The order of the levels of a model metal cluster of 138 electrons with a raised centre

In the continuum in three dimensions, H = −½∇² + V(r) in atomic units, with V(r) = −0.22/(1 + e^((r − 21)/1.6)) + 0.05e^(−0.01r²). The parameters are round model values. A level's label starts with its number of radial nodes plus one. In what order do the bound levels come, as 138 spin-½ particles fill them, and how short a proof does each step have?

Bounds are rounded outwards (lower ones down, upper ones up), and each staircase's heights away from the curve that it bounds, sometimes with an extra margin. Gaps between levels come from the printed numbers.

At a fixed energy ε, the reduced radial function obeys w″ = Qw, with Q = ℓ(ℓ + 1)/r² + 2(V − ε). By Sturm's theorem its zeros count the sector's levels below ε, and raising Q can only remove zeros. So a staircase above Q can prove that one level is below ε, and a staircase below Q that the next is above. The table lists consecutive levels from a validated integration, leaving out the deepest, with the running number of states. It then gives the gap to the next level, between the middles of their intervals and relative to the lower one's binding energy, a separating ε, and the fewest steps found for the two staircases, with at most 60 each and round radii.

level | E between | states | gap | ε | steps
1g | −0.1335 and −0.1334 | 58 | 15% | −0.123 | 10 + 13
2d | −0.11293 and −0.11292 | 68 | 1.1% | – | none found
1h | −0.11164 and −0.11163 | 90 | 8.3% | −0.107 | 23 + 17
3s | −0.10243 and −0.10242 | 92 | 12% | −0.096 | 14 + 26
2f | −0.08975 and −0.08974 | 106 | 2.4% | – | none found
1i | −0.08756 and −0.08755 | 132 | 12% | −0.084 | 33 + 24
3p | −0.07692 and −0.07691 | 138 | 16% | −0.071 | 35 + 27
2g | −0.06466 and −0.06465 | 156 | 4.9% | – | none found
1j | −0.06146 and −0.06145 | 186 | 17% | −0.056 | 21 + 41
3d | −0.05080 and −0.05079 | 196 | – | – | –
In this model the 138 particles close the 3p shell, at least 0.0122 below 2g.

Two of these pairs of staircases are written out below. On a step of height ±k², let a be k times its length. Then y = w′/w becomes k(y + k tanh a)/(k + y tanh a) for +k², and k(y − k tan a)/(k + y tan a) for −k². w starts at zero, and the last step adds a zero if it's entered with y < −k. A wall is an infinitely high step, which starts w at zero or ends the count. Each row gives the radius where a step ends, its height (proved in interval arithmetic), a, the new y and the zeros so far. The proof itself uses unrounded a and y.

For 1g < −0.123, Q = 20/r² + 0.246 − 0.44/(1 + e^(0.625(r − 21))) + 0.1e^(−0.01r²), and a staircase above Q must give at least one zero:
r | height | a | y | zeros
7.2 | wall | – | ∞ | 0
9.8 | 0.2515 | 1.304 | 0.5813 | 0
11.5 | 0.053 | 0.3914 | 0.3437 | 0
13 | −0.0149 | 0.1831 | 0.2111 | 0
14.5 | −0.0542 | 0.3492 | 0.09495 | 0
17.5 | −0.0792 | 0.8443 | −0.1607 | 0
18.5 | −0.056 | 0.2366 | −0.2604 | 0
19.5 | −0.0153 | 0.1237 | −0.3736 | 0
21 | 0.0726 | 0.4042 | −0.5773 | 0
∞ | 0.2669 | – | k ≈ 0.5166 | 1

For 2d > −0.123, Q = 6/r² + 0.246 − 0.44/(1 + e^(0.625(r − 21))) + 0.1e^(−0.01r²), and a staircase below Q must give at most one zero:
r | height | a | y | zeros
4.6 | 0.17 | 1.897 | 0.4313 | 0
6.2 | 0.03 | 0.2771 | 0.2858 | 0
7.4 | −0.027 | 0.1972 | 0.1877 | 0
8.6 | −0.065 | 0.3059 | 0.08698 | 0
9.9 | −0.095 | 0.4007 | −0.03893 | 0
11.5 | −0.121 | 0.5566 | −0.2745 | 0
17.5 | −0.147 | 2.300 | 0.08568 | 1
18.5 | −0.126 | 0.3550 | −0.04212 | 1
19.5 | −0.097 | 0.3114 | −0.1489 | 1
20.5 | −0.053 | 0.2302 | −0.2391 | 1
21.5 | 0.007 | 0.08367 | −0.3048 | 1
23 | 0.074 | 0.4080 | −0.3521 | 1
∞ | 0.159 | – | k ≈ 0.3987 | 1

For 1h < −0.107, Q = 30/r² + 0.214 − 0.44/(1 + e^(0.625(r − 21))) + 0.1e^(−0.01r²), and a staircase above Q must give at least one zero:
r | height | a | y | zeros
6.7 | wall | – | ∞ | 0
8.8 | 0.5062 | 1.494 | 0.7870 | 0
10 | 0.2078 | 0.5470 | 0.5452 | 0
11 | 0.1113 | 0.3336 | 0.4276 | 0
12 | 0.0527 | 0.2296 | 0.3376 | 0
12.5 | 0.0077 | 0.04387 | 0.2921 | 0
13 | −0.0108 | 0.05196 | 0.2502 | 0
13.5 | −0.027 | 0.08216 | 0.2103 | 0
14 | −0.0412 | 0.1015 | 0.1715 | 0
14.5 | −0.0533 | 0.1154 | 0.1333 | 0
15 | −0.0636 | 0.1261 | 0.09493 | 0
15.5 | −0.072 | 0.1342 | 0.05604 | 0
17.5 | −0.0783 | 0.5596 | −0.1060 | 0
18 | −0.0709 | 0.1331 | −0.1496 | 0
18.5 | −0.0588 | 0.1212 | −0.1937 | 0
19 | −0.0422 | 0.1027 | −0.2380 | 0
19.5 | −0.021 | 0.07246 | −0.2822 | 0
20 | 0.0043 | 0.03279 | −0.3260 | 0
20.5 | 0.0328 | 0.09055 | −0.3697 | 0
21 | 0.0633 | 0.1258 | −0.4145 | 0
22 | 0.1234 | 0.3513 | −0.4918 | 0
25 | 0.2289 | 1.435 | −0.7850 | 0
∞ | 0.247 | – | k ≈ 0.4970 | 1

For 3s > −0.107, Q = 0.214 − 0.44/(1 + e^(0.625r − 13.125)) + 0.1e^(−0.01r²), and a staircase below Q must give at most two zeros:
r | height | a | y | zeros
3.4 | −0.137 | 1.258 | 0.1195 | 0
4.7 | −0.146 | 0.4967 | −0.07490 | 0
5.7 | −0.154 | 0.3924 | −0.2577 | 0
7.1 | −0.166 | 0.5704 | −0.8735 | 0
11.5 | −0.199 | 1.963 | 0.03584 | 1
17 | −0.207 | 2.502 | 0.3973 | 2
18 | −0.188 | 0.4336 | 0.1380 | 2
18.5 | −0.164 | 0.2025 | 0.05129 | 2
19 | −0.147 | 0.1917 | −0.02254 | 2
19.5 | −0.126 | 0.1775 | −0.08720 | 2
20 | −0.1 | 0.1581 | −0.1440 | 2
20.5 | −0.071 | 0.1332 | −0.1937 | 2
21 | −0.039 | 0.09874 | −0.2362 | 2
21.5 | −0.005 | 0.03536 | −0.2707 | 2
22.5 | 0.029 | 0.1703 | −0.3306 | 2
23.5 | 0.09 | 0.3000 | −0.3582 | 2
∞ | 0.138 | – | k ≈ 0.3715 | 2